A particle in a polyiamond of twelve triangles

·· ▼A ▲B ▼C ▲D
▼E ▲F ▼G ▲H ▼I
▲J ▼K ▲L ·· ··

These equilateral triangles of side 1 are joined along their common edges. Bound the lowest eigenvalue λ₁ of the continuum −∇² with hard walls. Is the uncorrected Crouzeix–Raviart level a lower bound?

Bounds are rounded outwards (lower ones down, upper ones up), and the tabulated levels μ are rounded down. Gaps and percentages come from the printed numbers.

The area is 3√3, so Faber–Krahn gives λ₁ ≥ 3.496. Along the three lattice directions, chord lengths ℓ are at most (3, 3, 2) in F and G; (3, 2, 2) in B, C, H, I and K; (2, 2, 2) in D. Each chord costs at least π²/ℓ², |∇ψ|² is 2/3 of the three squared derivatives' sum, and no triangle, listed or not, has a smaller Σ1/ℓ² than the first, so λ₁ ≥ (2π²/3)(1/9 + 1/9 + 1/4) ≥ 3.107.

Crouzeix–Raviart functions are linear on each triangle and match only at edge midpoints. Their lowest level μ obeys μu = 16u − 4s, where s sums u over the other edges of an edge's two triangles. By Collatz–Wielandt, the largest s/u for any positive u on the 12 inner edges bounds μ from below:

edge | u | s | s/u ≤
AB | 39 | 44 + 74 = 118 | 3.026
BC | 44 | 39 + 74 + 20 = 133 | 3.023
BG | 74 | 39 + 44 + 81 + 60 = 224 | 3.028
CD | 20 | 44 + 15 = 59 | 2.950
DI | 15 | 20 + 25 = 45 | 3.000
EF | 48 | 81 + 63 = 144 | 3.000
FG | 81 | 74 + 48 + 63 + 60 = 245 | 3.025
FK | 63 | 48 + 81 + 31 + 31 = 191 | 3.032
GH | 60 | 74 + 81 + 25 = 180 | 3.000
HI | 25 | 15 + 60 = 75 | 3.000
JK | 31 | 63 + 31 = 94 | 3.033
KL | 31 | 63 + 31 = 94 | 3.033

So μ ≥ 16 − 4×94/31 = 120/31, from JK and KL. Liu's bound 1/λ₁ ≤ 1/μ + (0.1893h)² allows for what such functions miss on triangles of side h. With h = 1 it gives λ₁ ≥ 3.399. From above, take a continuous piecewise linear ψ with these values on the lattice with h = 1/2, where dots lie on the wall:

     ·   ·   ·   ·   ·
       ·   7  13  10   ·
 ·   ·   ·  15  18  10   ·
   ·   3   9  13  10   ·
     ·   4   ·   ·   ·
   ·   1   1   ·
 ·   ·   ·   ·   ·

With Σψ² = 1344 and Σψψ′ = 2660 over neighbouring pairs, λ₁ ≤ 32(4032 − 2660)/(4032 + 2660) ≤ 6.561. On finer meshes, the same two methods give:

h | edges | μ | lower | upper | gap/upper | time
1/2 | 60 | 4.9988 | 4.784 | 6.552 | 27% | 9 ms
1/4 | 264 | 5.377 | 5.313 | 5.930 | 10% | 10 ms
1/8 | 1104 | 5.5203 | 5.503 | 5.730 | 4.0% | 30 ms
1/16 | 4512 | 5.5762 | 5.5718 | 5.6594 | 1.5% | 0.2 s (also bounding λ₂ to λ₅)

Given λ₂ ≥ 9.49 from the last mesh, Lehmann–Goerisch with 1353 quartic functions narrows this to 5.61510 ≤ λ₁ ≤ 5.61558.

At h = 1, μ ≈ 3.921. With λ₁ ≈ 5.6153, and from h = 1 to 1/16, μ/λ₁ − 1 is −30%, −11%, −4.2%, −1.7% and −0.70%. So μ isn't seen to exceed λ₁ on these meshes, though only Liu's term guarantees a bound. That term accounts for 26% of the slack at h = 1/2 and 10% at 1/16.